Temple and Schur bounds for Cu₅ as a ring of 5

All 5 sites are Cu²⁺ (s = 1/2). H = Σ J Sᵢ·Sⱼ over 5 bonds (model values, cm⁻¹):
J = 60 on 1–2, 2–3, 4–5
J = 20 on 1–5, 3–4
Bound E(S), the lowest energy of total spin S, and find the ground state's spin.

Bounds are rounded outwards (lower ones down, upper ones up), and the squared elements w and the terms of Schur's sum are rounded up. Errors and differences come from the printed numbers.

With S(…) summing spins, H is H₀ = 60 S(1,3)·S₂ + 60 S₄·S₅ plus V = 20 S₁·S₅ + 20 S₃·S₄. If S(1,3), S(1,2,3) and S(4,5) have spins a, b and c, H₀ has Kambe's levels ε = −30 a(a+1) + 30 b(b+1) + 30 c(c+1) − 67.5. Piece by piece,
  20 S₁·S₅ ≥ −20×(1/2)×(1/2 + 1) = −15
  20 S₃·S₄ ≥ −20×(1/2)×(1/2 + 1) = −15
So V ≥ −15 − 15 = −30.

By Weyl, a sector's nth level is at least its nth ε − 30; ρ is this bound for n = 2. Its first Kambe state has ⟨H⟩ = η ≥ E, where each bond of V adds J × projection factors × the dot product of the groups it joins. V's squared elements w to other states follow from 6j symbols, and only nonzero ones are listed. Temple gives E ≥ η − Σw/(ρ − η) if η < ρ. The Schur complement gives E ≥ L if L < ρ and Σ w/(ε − 30 − L) ≤ η − L.

S = 1/2, 5 multiplets: (a, b, c) = (1, 1/2, 0) at ε = −105, (0, 1/2, 0) at −45, (1, 1/2, 1) at −45, (0, 1/2, 1) at 15, …
  η = −105 + 0 + 0 = −105, and ρ = −75.
  To (0, 1/2, 1) at 15: w = (20 + 20)²×1/16 = 100
  Temple: E ≥ −105 − 100/30 ≥ −108.334.
  Schur: L = −106.098 works, as 100/91.098 ≤ 1.0978 ≤ 1.098.

S = 3/2, 4 multiplets: (a, b, c) = (1, 1/2, 1) at ε = −45, (1, 3/2, 0) at −15, (0, 1/2, 1) at 15, (1, 3/2, 1) at 45.
  η = −45 + 20×(2/3)×(1/2)×(1/2) + 20×(2/3)×(1/2)×(1/2) = −115/3, between −38.3334 and −38.3333, and ρ = −45.
  To (1, 3/2, 1) at 45: w = (20 + 20)²×5/144 < 55.56
  Temple fails, as η ≥ ρ.
  Schur: L = −45.001 works, as 55.56/60.001 ≤ 0.926 ≤ 6.6676. Only L < ρ stops L from rising, although V doesn't couple the first state to the second.

Diagonalization certifies −105.82763 ≤ E(1/2) ≤ −105.82762. Errors from that upper end, relative to η − E ≈ −105 + 105.82762 = 0.82762, with Schur and Ritz keeping the lowest Kambe states exactly:
  Weyl: ≥ −135 (3525%)
  Temple: ≥ −108.334 (303%)
  1 to 3 states: ≥ −106.098 (33%), ≤ −105 (100%)
  4 states: ≥ −105.82763 (<0.01%), ≤ −105.82762 (<0.01%)

For other spins Weyl gives E(5/2) ≥ 15 from (1, 3/2, 1). So S = 1/2 is lowest, by between −45.001 + 105.82762 = 60.82662 and −38.3333 + 105.82763 = 67.49433 cm⁻¹.